Ground-state bootstrap of an anharmonic well in a magnetic field

A spinless particle of unit mass and charge moves in ℝ², with ħ = 1, in a uniform field B = 2 across the plane. H = ½(p − A)² + V, with A = ½B(−y, x) and
  V = −0.5x² + 0.5x⁴ + 2y² + 0.1y⁴ + 0.5xy².
Bound the ground energy E₀ on both sides.

Bounds, including those on V and trial energies, are rounded outwards (lower ones down, upper ones up). Widths, growth factors and percentages come from the printed numbers, and keep two significant digits.

Expanded,
  H = 0.5p_x² + 0.5p_y² − xp_y + yp_x + 0.5x⁴ + 0.1y⁴ + 0.5xy² + 2.5y².
Means are averaged over the symmetry y → −y with complex conjugation. The equations of motion are
  i[H, x] = p_x + y
  i[H, y] = p_y − x
  i[H, p_x] = p_y − 2x³ − 0.5y²
  i[H, p_y] = −p_x − 0.4y³ − xy − 5y
and stationarity gives
  O = y: ⟨p_y⟩ − ⟨x⟩ = 0
  O = p_x: ⟨p_y⟩ − 2⟨x³⟩ − 0.5⟨y²⟩ = 0
  O = xy: ⟨xp_y⟩ + ⟨yp_x⟩ − ⟨x²⟩ + ⟨y²⟩ = 0
  O = xp_x: ⟨p_x²⟩ + ⟨xp_y⟩ + ⟨yp_x⟩ − 2⟨x⁴⟩ − 0.5⟨xy²⟩ = 0
  O = yp_y: ⟨p_y²⟩ − ⟨xp_y⟩ − ⟨yp_x⟩ − 0.4⟨y⁴⟩ − ⟨xy²⟩ − 5⟨y²⟩ = 0
No operator lowers the ground energy, so ⟨O†[H, O]⟩ ≥ 0:
  O = x − iy: −⟨xp_y⟩ + ⟨yp_x⟩ + ⟨x²⟩ + ⟨y²⟩ + 1 ≥ 0
  O = p_x + ip_y: −⟨p_x²⟩ − ⟨p_y²⟩ + 2⟨x³p_y⟩ − 0.4⟨y³p_x⟩ − ⟨xyp_x⟩ + 0.5⟨y²p_y⟩ − 5⟨yp_x⟩ + 3⟨x²⟩ + 0.6⟨y²⟩ + 0.5⟨x⟩ + 2.5 ≥ 0
  O = p_x − ip_y: ⟨p_x²⟩ + ⟨p_y²⟩ − 2⟨x³p_y⟩ + 0.4⟨y³p_x⟩ + ⟨xyp_x⟩ − 0.5⟨y²p_y⟩ + 5⟨yp_x⟩ + 3⟨x²⟩ + 0.6⟨y²⟩ + 0.5⟨x⟩ + 2.5 ≥ 0
  O = p_x − ix: −⟨p_x²⟩ + ⟨xp_y⟩ − ⟨yp_x⟩ − 2⟨x⁴⟩ − 0.5⟨xy²⟩ + 3⟨x²⟩ + 0.5 ≥ 0
  O = p_y − iy: −⟨p_y²⟩ + ⟨xp_y⟩ − ⟨yp_x⟩ − 0.4⟨y⁴⟩ − ⟨xy²⟩ − 4.4⟨y²⟩ + 0.5⟨x⟩ + 3 ≥ 0
Products of x and p are Weyl-ordered.

The lowest Landau level and V ≥ −0.126, which a sum of squares proves, give E₀ ≥ 0.874. With mixed moments, H equals 1.18 + v†Gv, where the positive pivots of G's Gaussian elimination show that it is a sum of squares:
  v = (p_y, ip_x, y², x², iy, x, 1), G = [0.5, −0.269, 0, 0, −1.11, −0.5, 0; −0.269, 0.5, 0.186, −0.029, 0.5, 0.738, 0.011; 0, 0.186, 0.1, 0, −0.052, 0.25, −0.0115; 0, −0.029, 0, 0.5, 0.008, 0, −0.564; −1.11, 0.5, −0.052, 0.008, 2.523, 0.983, −0.003; −0.5, 0.738, 0.25, 0, 0.983, 1.128, −0.029; 0, 0.011, −0.0115, −0.564, −0.003, −0.029, 0.668], pivots ≈ 0.50, 0.36, 0.0026, 0.41, 0.032, 6.2×10⁻⁴, 0.030
So E₀ ≥ 1.18.

By themselves, squares O†O with O above weight 2 add nothing, since their leading terms can't cancel. They count in the rows that impose both ⟨O†O⟩ ≥ 0 and ⟨O†[H, O]⟩ ≥ 0. The weights are 1 for x and y and 2 for each momentum. The table has the least and greatest ⟨H⟩ that the constraints allow, for all O up to a weight, from exactly checked semidefinite duals. The width between them is relative to E₀ − min V ≈ 1.75.

constraints | free moments | lower | upper | width | seconds
squares only | 16 | 1.41 | none | — | 0.01
both, weight 2 | 13 | 1.41 | 1.89 | 0.27 | 0.03
both, weight 3 | 27 | 1.6257 | 1.667 | 0.024 | 0.07
both, weight 4 | 43 | 1.629586 | 1.62979 | 1.2×10⁻⁴ | 0.3
both, weight 5 | 70 | 1.62959833 | 1.62959840 | 4.0×10⁻⁸ | 2

A trial state with 46 oscillator states a mode gives E₀ ≤ 1.62959837. With constraints left out at weight 4, each bound's distance from the opposite end of the best interval, [1.62959833, 1.62959837], grows by the factor in brackets:

restriction | lower | upper
momenta appear in no product | 1.619 (×860) | 1.88 (×1300)
no product of two momenta | 1.62945 (×12) | 1.63047 (×4.5)
no O above weight 2 mixes variables | 1.62899 (×49) | 1.6372 (×40)
⟨O†[H, O]⟩ ≥ 0 only to weight 3, stationarity kept | 1.6260 (×290) | 1.666 (×190)
⟨O†O⟩ only to weight 3 | 1.6282 (×110) | 1.645 (×80)

With ⟨H⟩ at most the trial state's energy, the constraints bound other means, beside uncertified values.

mean of | certified at weight 4 | an optimum with squares only
L = xp_y − yp_x | [0.08113, 0.08136] | 0.26
x² + y² | [0.62382, 0.62407] | 0.87
x | [−0.10272, −0.10245] | −0.033
x² − y² | [0.20907, 0.20933] | 0.48
(x² + y²)² | [0.75605, 0.75634] | 0.78

The trial states (x + iy)ᵐ exp(−(x² + y²)/4v) have energies
  m = 0: 0.25/v + 2.5v + 1.8v² ≤ 1.733 at v = 0.27
  m = 1: 0.5/v − 1 + 5v + 5.4v² ≤ 2.588 at v = 0.25
At B = 0, weight 4 and a trial state put the ground energy in [1.338226, 1.338257], so the diamagnetic shift is in [0.2913413, 0.2913724]. Keeping the zero-field state adds B²⟨x² + y²⟩/8 ≈ 0.3522, which is 21% above the shift's upper bound. In other fields, at weight 4:

B | E₀ | ⟨xp_y − yp_x⟩
1 | [1.41519, 1.41590] | [0.0383, 0.0391]
3 | [1.94470, 1.94482] | [0.1295, 0.1302]
4 | [2.32491, 2.32505] | [0.1858, 0.1868]